Completing the square for a Hulthén potential with exponential terms

(a) A particle in three dimensions has H = −∇² + V with V = −4/(e^r − 1) − e^(−r) − 10e^(−2r) (ħ²/2m = 1). E₀ is its lowest energy. Bound E₀ from below by factorizing H, and from above by a trial state.
(b) As in (a), with V = −6/(e^r − 1) − e^(−r) − 10e^(−2r).

Bounds are rounded outwards (lower ones down, upper ones up). Gaps, and the percentages by which bounds miss, come from the rounded numbers as printed.

(a) The ground state has no node, so work among s states. On u = rψ, with u(0) = 0, H acts as −u″ + Vu. Put z = 1 − e^(−r) ∈ (0, 1), so that z′ = 1 − z and V = −4/z − 7 + 21z − 10z².

For real W(r), integrating ‖u′ + Wu‖² by parts gives H = A†A + U, with A = d/dr + W and U = V + W′ − W² (it is enough to treat u that vanish near r = 0). As A†A ≥ 0, E₀ ≥ inf U, and a number lies under U if the difference can be written with no negative term.

With W = a/z, U = −(a² + a)/z² + (a − 4)/z − 7 + 21z − 10z², and inf U is largest near a = −0.447. For W = −1/(2z),
  W′ = 1/(2z²) − 1/(2z) and W² = 1/(4z²)
  U = 1/(4z²) − 9/(2z) − 7 + 21z − 10z²
  z²(U + 126/5) = 1/4 − 9z/2 + 91z²/5 + 21z³ − 10z⁴ = (z − 1/10)²[z(19 − 10z) + 1039/80] + (729/80)(z − 31/270)² ≥ 0
so E₀ ≥ −126/5 = −25.2.

With W = a/z + b, U = −(a² + a)/z² + (−2ab + a − 4)/z − b² − 7 + 21z − 10z², and inf U is largest near a = −1.00 and b = 3.21. For W = 10/3 − 1/z,
  W′ = 1/z² − 1/z and W² = 1/z² − 20/(3z) + 100/9
  U = 5/(3z) − 163/9 + 21z − 10z²
  z(U + 29/4) = 5/3 − 391z/36 + 21z² − 10z³ = (z − 1/3)²(213/16 − 10z) + (49/48)(z − 3/7)² ≥ 0
so E₀ ≥ −29/4 = −7.25.

With W = a/z + b + kz, U = −(a² + a)/z² + (−2ab + a − 4)/z − 2ak − b² + k − 7 + (−2bk − k + 21)z − (k² + 10)z², and inf U is largest near a = −1.00, b = 2.91 and k = 0.690. For W = −1/z + 17/6 + 3z/4,
  W′ = 1/z² − 1/z + 3/4 − 3z/4 and W² = 1/z² − 17/(3z) + 235/36 + 17z/4 + 9z²/16
  U = 2/(3z) − 115/9 + 16z − 169z²/16
  z(U + 61/9) = 2/3 − 6z + 16z² − 169z³/16 = (z − 1/4)²(2729/256 − 169z/16) + (15/256)(z − 1/12)² ≥ 0
so E₀ ≥ −61/9 > −6.7778.

Upper bound. The mean energy of any trial state is at least E₀. The state u = z e^(−ar) has ⟨zⁿ⁺¹⟩/⟨zⁿ⟩ = (n + 3)/(2a + n + 3), and kinetic energy a(a + 1). So ⟨H⟩ = a(a + 1) − 4(a + 1) − 7 + 63/(2a + 3) − 60/((a + 2)(2a + 3)), which has a minimum near a = 2.17, and a = 9/4 gives E₀ ≤ 117/16 − 13 − 7 + 42/5 − 32/17 = −8391/1360 < −6.1698.

A more flexible state does better. Take u = (1 + 3z/4)φ with φ = z e^(−5r/2), so that u′/φ = 1/z − 2 − 27z/8. Averaging over the normalized φ², ⟨zⁿ⁺¹⟩/⟨zⁿ⟩ = (n + 3)/(n + 8), so ⟨1/z²⟩ = 21, ⟨1/z⟩ = 7/2, ⟨z⟩ = 3/8, ⟨z²⟩ = 1/6, ⟨z³⟩ = 1/12 and ⟨z⁴⟩ = 1/22. Then
  norm = ⟨1 + 3z/2 + 9z²/16⟩ = 1 + 9/16 + 3/32 = 53/32
  kinetic = ⟨1/z² − 4/z − 11/4 + 27z/2 + 729z²/64⟩ = 21 − 14 − 11/4 + 81/16 + 243/128 = 1435/128
  potential = ⟨−4/z − 13 + 33z/4 + 281z²/16 − 51z³/16 − 45z⁴/8⟩ = −14 − 13 + 99/32 + 281/96 − 17/64 − 45/176 = −45409/2112
and E₀ ≤ (1435/128 − 45409/2112)/(53/32) = −43463/6996 < −6.2125.

So −6.7778 ≤ E₀ ≤ −6.2125, a gap of 9.1% of the binding energy. Numerically (uncertified) E₀ ≈ −6.21747. On the same scale the lower bounds −25.2000, −7.2500 and −6.7778 miss it by 305%, 17% and 9.0%, and the upper bounds −6.1698 and −6.2125 by 0.77% and 0.080%. In the numerical state, and for the last W, ⟨A†A⟩ makes up 1% of E₀ + 61/9 and ⟨U + 61/9⟩ the other 99%.

(b) Put z = 1 − e^(−r) ∈ (0, 1), so that z′ = 1 − z and V = −6/z − 5 + 21z − 10z².

With W = a/z + b, U = −(a² + a)/z² + (−2ab + a − 6)/z − b² − 5 + 21z − 10z², and inf U is largest near a = −1.00 and b = 4.00. For W = 4 − 1/z,
  W′ = 1/z² − 1/z and W² = 1/z² − 8/z + 16
  U = 1/z − 21 + 21z − 10z²
  z(U + 99/8) = 1 − 69z/8 + 21z² − 10z³ = (z − 1/4)²(16 − 10z) ≥ 0
so E₀ ≥ −99/8 = −12.375.

With W = a/z + b + kz, U = −(a² + a)/z² + (−2ab + a − 6)/z − 2ak − b² + k − 5 + (−2bk − k + 21)z − (k² + 10)z², and inf U is largest near a = −1.00, b = 3.77 and k = 0.680. For W = −1/z + 23/6 + 7z/12,
  W′ = 1/z² − 1/z + 7/12 − 7z/12 and W² = 1/z² − 23/(3z) + 487/36 + 161z/36 + 49z²/144
  U = 2/(3z) − 323/18 + 287z/18 − 1489z²/144
  z(U + 3063/256) = 2/3 − 13777z/2304 + 287z²/18 − 1489z³/144 = (z − 1/4)²(32/3 − 1489z/144) + 31z²/288 ≥ 0
so E₀ ≥ −3063/256 > −11.9649.

Upper bound. The state u = z e^(−ar) has ⟨zⁿ⁺¹⟩/⟨zⁿ⟩ = (n + 3)/(2a + n + 3), and kinetic energy a(a + 1). So ⟨H⟩ = a(a + 1) − 6(a + 1) − 5 + 63/(2a + 3) − 60/((a + 2)(2a + 3)), which has a minimum near a = 3.00, and a = 3 gives E₀ ≤ 12 − 24 − 5 + 7 − 4/3 = −34/3 < −11.3333.

A more flexible state does better. Take u = (1 + z)φ with φ = z e^(−7r/2), so that u′/φ = 1/z − 5/2 − 11z/2. Averaging over the normalized φ², ⟨zⁿ⁺¹⟩/⟨zⁿ⟩ = (n + 3)/(n + 10), so ⟨1/z²⟩ = 36, ⟨1/z⟩ = 9/2, ⟨z⟩ = 3/10, ⟨z²⟩ = 6/55, ⟨z³⟩ = 1/22 and ⟨z⁴⟩ = 3/143. Then
  norm = ⟨1 + 2z + z²⟩ = 1 + 3/5 + 6/55 = 94/55
  kinetic = ⟨1/z² − 5/z − 19/4 + 55z/2 + 121z²/4⟩ = 36 − 45/2 − 19/4 + 33/4 + 33/10 = 203/10
  potential = ⟨−6/z − 17 + 5z + 27z² + z³ − 10z⁴⟩ = −27 − 17 + 3/2 + 162/55 + 1/22 − 30/143 = −28399/715
and E₀ ≤ (203/10 − 28399/715)/(94/55) = −27769/2444 < −11.3621.

So −11.9649 ≤ E₀ ≤ −11.3621, a gap of 5.3% of the binding energy. Numerically (uncertified) E₀ ≈ −11.36237. On the same scale the lower bounds −12.3750 and −11.9649 miss it by 8.9% and 5.3%, and the upper bounds −11.3333 and −11.3621 by 0.26% and 0.0024%. In the numerical state, and for the last W, ⟨A†A⟩ makes up 1% of E₀ + 3063/256 and ⟨U + 3063/256⟩ the other 99%.